Sums of squares for a spin-½ chain with XIZ, XXZ and ZX terms

Each site n ∈ ℤ has a spin ½, with Pauli matrices Xₙ, Yₙ, Zₙ, and

H = Σₙ [XₙZₙ₊₂ + 0.5 XₙXₙ₊₁Zₙ₊₂ − 0.5 ZₙXₙ₊₁].

Bound the ground-state energy per site, e, by writing H as a constant plus squares.

Bounds are rounded outwards (lower ones down, upper ones up). Gaps come from the printed numbers, unless stated otherwise.

Term by term, e ≥ −2. Anticommuting terms do better: (X₁Z₃ + 0.5X₂X₃Z₄ − 0.5Z₂X₃)² = 1.5, so e ≥ −√1.5 ≥ −1.225.

A square A†A has a nonnegative mean, and a Pauli string's lies in [−1, 1]. Write ≃ for equality once summed over translates.
A = 10 + 2Z₂ − 4Z₁X₂ − 6Z₂X₃ + 5X₁Z₃ + X₂Z₄ + X₂X₃Z₄ has A†A = 183 + 40Z₂ − 22X₃ − 80Z₁X₂ − 120Z₂X₃ + 100X₁Z₃ + 20X₂Z₄ − 8Z₁Z₄ + 20X₁Z₂Z₃ + 20X₂X₃Z₄ − 8Z₁X₃Z₄ + 10X₁X₂Z₃Z₄ ≃ 183 − 22X₁ + 40Z₁ − 200Z₁X₂ + 120X₁Z₃ − 8Z₁Z₄ + 20X₁X₂Z₃ + 20X₁Z₂Z₃ − 8Z₁X₃Z₄ + 10X₁X₂Z₃Z₄.
B = 4 + 2Z₂ − 2X₃ − 3Z₂X₃ + 2X₁Z₃ + X₂Z₄ has B†B = 38 + 28Z₂ − 28X₃ − 32Z₂X₃ + 16X₁Z₃ + 8X₂Z₄ + 8X₁Z₂Z₃ − 4X₂X₃Z₄ + 4X₁X₂Z₃Z₄ ≃ 38 − 28X₁ + 28Z₁ − 32Z₁X₂ + 24X₁Z₃ − 4X₁X₂Z₃ + 8X₁Z₂Z₃ + 4X₁X₂Z₃Z₄.
C = 3 − X₃ − Z₄ + 2X₁Z₃ + 2X₃Z₅ + X₁X₂Z₃ + X₃X₄Z₅ has C†C = 21 + 4X₂ − 6X₃ + 4X₄ − 6Z₄ − 4Z₅ + 2X₃Z₄ − 2X₄Z₅ + 12X₁Z₃ + 12X₃Z₅ + 6X₁X₂Z₃ + 6X₃X₄Z₅ − 4X₃Z₄Z₅ − 4X₁Z₃Z₄ − 2X₁X₂Z₃Z₄ ≃ 21 + 2X₁ − 10Z₁ + 24X₁Z₃ + 12X₁X₂Z₃ − 4X₁Z₂Z₃ − 4X₁Z₃Z₄ − 2X₁X₂Z₃Z₄.
D = 8 + Z₂X₃ + 4X₁Z₃ + 4X₃Z₅ + 2X₁X₂Z₃ + 3X₂X₃Z₄ + 3X₃X₄Z₅ has D†D = 119 + 16X₂ + 24X₄ + 16Z₂X₃ + 64X₁Z₃ + 64X₃Z₅ + 8Z₂Z₅ + 32X₁X₂Z₃ + 4X₁Y₂Y₃ + 48X₂X₃Z₄ + 48X₃X₄Z₅ + 24X₂Z₄Z₅ + 6Z₂X₄Z₅ ≃ 119 + 40X₁ + 16Z₁X₂ + 128X₁Z₃ + 8Z₁Z₄ + 128X₁X₂Z₃ + 4X₁Y₂Y₃ + 24X₁Z₃Z₄ + 6Z₁X₃Z₄.
The summand of H is then ≃ 0.00229 A†A + 0.0024 B†B + 0.0158 C†C + 0.0021 D†D − 1.09197 + 0.00198 X₁ − 0.0008 Z₁ + 0.0012 Z₁X₂ + 0.0196 X₁Z₃ + 0.00152 Z₁Z₄ + 0.0054 X₁X₂Z₃ − 0.0084 X₁Y₂Y₃ − 0.0018 X₁Z₂Z₃ + 0.0128 X₁Z₃Z₄ + 0.00572 Z₁X₃Z₄ − 0.0009 X₁X₂Z₃Z₄, so e ≥ −1.15209, after subtracting the sizes of the leftover strings.

Matrix-product states of bond dimension χ give e ≤ −0.871 (χ = 2), −0.885 (χ = 4) and −0.888 (χ = 8 to 32). From its unrounded means, the best has ⟨A†A⟩ = 25, ⟨B†B⟩ = 8.6, ⟨C†C⟩ = 4.6 and ⟨D†D⟩ = 30. With their weights these contribute 0.057 + 0.021 + 0.073 + 0.063 = 0.214 to its excess of about 0.264 over −1.15209, and the leftover strings the rest. The best product state found has −0.7959, which puts the correlation energy at about 0.0921. Gaps to −0.888 below are fractions of that.

A semidefinite program finds the best squares built from all strings, of limited length, in a window of sites, with leftover terms of H bounded by their size:

most factors | most sites spanned | window | strings | e ≥ | gap | time
1 | 1 | 4 | 13 | −2 | 12× | 0.01 s
1 | 1 | 12 | 37 | −2 | 12× | 0.02 s
2 | 2 | 4 | 40 | −1.165 | 301% | 0.03 s
2 | 2 | 10 | 112 | −1.156 | 291% | 0.3 s
2 | 3 | 6 | 100 | −1.005 | 127% | 0.2 s
3 | 3 | 4 | 112 | −1.146 | 280% | 0.1 s
3 | 3 | 6 | 208 | −0.949 | 66% | 2 s
2 | 3 | 10 | 184 | −0.997 | 118% | 2 s

So −0.949 ≤ e ≤ −0.888. The lower bound comes from the row (3, 3, 6), by a separate certificate that is not printed. The row (2, 3, 6) falls from −1.005 to −1.044 when the squares may not use Xₙ anywhere, −1.037 without Zₙ, −1.022 without XₙZₙ₊₁, −1.018 without XₙXₙ₊₁, −1.017 without XₙYₙ₊₂, −1.015 without YₙZₙ₊₂ and −1.010 without XₙYₙ₊₁. Dropping the identity alone widens its unrounded gap by under 2%. Other strings, which it uses no more than these, were not tested.

uncertified mean | best row's optimum | trial state
XₙZₙ₊₂ | −0.609 | −0.553
XₙXₙ₊₁Zₙ₊₂ | −0.250 | −0.220
ZₙXₙ₊₁ | 0.428 | 0.451
Xₙ | 0.165 | 0.107
Zₙ | −0.104 | −0.008
ZₙZₙ₊₃ | −0.400 | −0.379
XₙYₙ₊₁Yₙ₊₂ | −0.126 | −0.111
XₙZₙ₊₁Zₙ₊₂ | 0.082 | −0.084
XₙZₙ₊₂Zₙ₊₃ | 0.148 | 0.110